A wire network of nine cells at flux 2/5 per square

· · 1 2 3
4 5 6 7 ·
· 6 6 · ·
8 8 9 · ·

Equal digits mark the unit squares of one cell, and thin wires follow the cells' outlines. With f = 2/5 flux quanta per square, bound the lowest eigenvalue λ of (−i d/ds − a)², where a is the vector potential along a wire and junctions are Kirchhoff. In a superconductor, λ sets the Little–Parks shift of Tc.

Bounds are rounded outwards (lower ones down, upper ones up). Percentages come from the printed bounds.

From the picture's lower left corner, the junctions are at A(3, 4), B(4, 4), C(1, 3), D(2, 3), E(3, 3), F(4, 3), G(1, 2), H(3, 2), I(1, 1), J(2, 1), K(3, 1), L(2, 0). A ring of length P whose flux is δ from an integer costs at least (2πδ/P)². Share out each wire's kinetic energy among rings:

cells enclosed | wires | P | flux | level | share | share×level ≥
2 | AB AE BF EF | 4 | 2/5 | π²/25 | 1/2 | 0.1973
3 | BF BF′ | 4 | 2/5 | π²/25 | 1/2 | 0.1973
4 | CG CG′ | 4 | 2/5 | π²/25 | 1/2 | 0.1973
8 | IJ IL JL | 6 | 4/5 | π²/225 | 1/2 | 0.0219
9 | JK JL KL | 4 | 2/5 | π²/25 | 1/2 | 0.1973
4, 5 | CD CG′ DG | 6 | 4/5 | π²/225 | 1/2 | 0.0219
6, 8, 9 | DE DG EH GI HK IL KL | 12 | 12/5 | π²/225 | 1/2 | 0.0219
1, 2, 3, 7 | AB AD BF′ DE EH FH | 10 | 8/5 | 4π²/625 | 1/2 | 0.0315
1, 5, 6, 7 | AD AE CD CG EF FH GI HK IJ JK | 12 | 12/5 | π²/225 | 1/2 | 0.0219

No wire's shares may exceed 1 in all, and each wire collects share×level from every ring through it. The phase θ is for later.

wire | cells beside it | ℓ | θ = 2πf∫x dy | share used | cost per probability
AB | 2 | 1 | 0 | 1 | 0.1973 + 0.0315 = 0.2288
AD | 1 | 2 | −8π/5 | 1 | 0.0315 + 0.0219 = 0.0534
AE | 1, 2 | 1 | −12π/5 | 1 | 0.1973 + 0.0219 = 0.2192
BF | 2, 3 | 1 | −16π/5 | 1 | 0.1973 + 0.1973 = 0.3946
BF′ | 3 | 3 | −4π | 1 | 0.1973 + 0.0315 = 0.2288
CD | 5 | 1 | 0 | 1 | 0.0219 + 0.0219 = 0.0438
CG | 4, 5 | 1 | −4π/5 | 1 | 0.1973 + 0.0219 = 0.2192
CG′ | 4 | 3 | 0 | 1 | 0.1973 + 0.0219 = 0.2192
DE | 1, 6 | 1 | 0 | 1 | 0.0219 + 0.0315 = 0.0534
DG | 5, 6 | 2 | −8π/5 | 1 | 0.0219 + 0.0219 = 0.0438
EF | 2, 7 | 1 | 0 | 1 | 0.1973 + 0.0219 = 0.2192
EH | 6, 7 | 1 | −12π/5 | 1 | 0.0219 + 0.0315 = 0.0534
FH | 7 | 2 | −16π/5 | 1 | 0.0315 + 0.0219 = 0.0534
GI | 6 | 1 | −4π/5 | 1 | 0.0219 + 0.0219 = 0.0438
HK | 6 | 1 | −12π/5 | 1 | 0.0219 + 0.0219 = 0.0438
IJ | 6, 8 | 1 | 0 | 1 | 0.0219 + 0.0219 = 0.0438
IL | 8 | 4 | 0 | 1 | 0.0219 + 0.0219 = 0.0438
JK | 6, 9 | 1 | 0 | 1 | 0.1973 + 0.0219 = 0.2192
JL | 8, 9 | 1 | −8π/5 | 1 | 0.0219 + 0.1973 = 0.2192
KL | 9 | 2 | −12π/5 | 1 | 0.1973 + 0.0219 = 0.2192

The cheapest wire bounds the whole, so λ ≥ 0.0438, set by CD, DG, GI, HK, IJ and IL. From above, London's trial state has constant modulus. If its phase winds (0, 1, 0, 0, 1, 1, 0, 1, 0) times around the cells, its loop currents 2πj obey Kirchhoff's equations, with lengths as resistances and winding − flux as the source:

4j₁ − j₂ − j₆ = −2/5
−j₁ + 4j₂ − j₃ − j₇ = 1 − 2/5
−j₂ + 4j₃ = −2/5
4j₄ − j₅ = −2/5
−j₄ + 4j₅ − 2j₆ = 1 − 2/5
−j₁ − 2j₅ + 8j₆ − j₇ − j₈ − j₉ = 1 − 6/5
−j₂ − j₆ + 4j₇ = −2/5
−j₆ + 6j₈ − j₉ = 1 − 4/5
−j₆ − j₈ + 4j₉ = −2/5

Thus j ≈ (−0.08510, 0.08795, −0.07801, −0.07045, 0.11821, −0.02835, −0.08510, 0.01123, −0.10428), and Σj×(right side) ≈ 0.3008. Times 4π², over the total length 31, this gives λ ≤ 0.3831. The windings (0, 1, 0, 0, 0, 2, 0, 1, 0) give the next-lowest value, 0.3969.

Solving on each wire gives an exact count. The levels below k² number Σ⌊kℓ/π⌋ plus the negative pivots of the Hermitian matrix with diagonal Σ cot kℓ and off-diagonals −Σexp(iθ)/sin kℓ.

Here every kℓ is below π, so only the pivots count.

k | pivots, A to L | count
0.4464 | 4.98, 3.34, 4.41, 4.14, 6.20, 3.87, 4.57, 3.94, 2.78, 4.34, 2.40, 0.00045 | 0
0.4465 | 4.98, 3.34, 4.41, 4.13, 6.20, 3.87, 4.56, 3.94, 2.78, 4.34, 2.40, −0.0020 | 1

The count gives 0.199272 ≤ λ ≤ 0.199363. The rings reach 22% of that upper bound, and London's exceeds it by 92%.

The three methods at this and other fields:

flux f | rings' bound, best shares | λ | London's bound | windings
1/20 | 0.0136 | 0.0254 to 0.0255 | 0.0258 | (0, 0, 0, 0, 0, 0, 0, 0, 0)
1/10 | 0.0386 | 0.0837 to 0.0838 | 0.0953 | (0, 0, 0, 0, 0, 1, 0, 0, 0)
1/5 | 0.0664 | 0.169 to 0.170 | 0.179 | (0, 0, 0, 0, 0, 1, 0, 0, 0)
3/10 | 0.0817 | 0.214 to 0.215 | 0.311 | (0, 1, 0, 0, 0, 1, 0, 1, 0)
2/5 | 0.0438 | 0.199272 to 0.199363 | 0.384 | (0, 1, 0, 0, 1, 1, 0, 1, 0)
1/2 | 0.0951 | 0.198 to 0.199 | 0.457 | (0, 1, 0, 1, 0, 2, 0, 1, 0)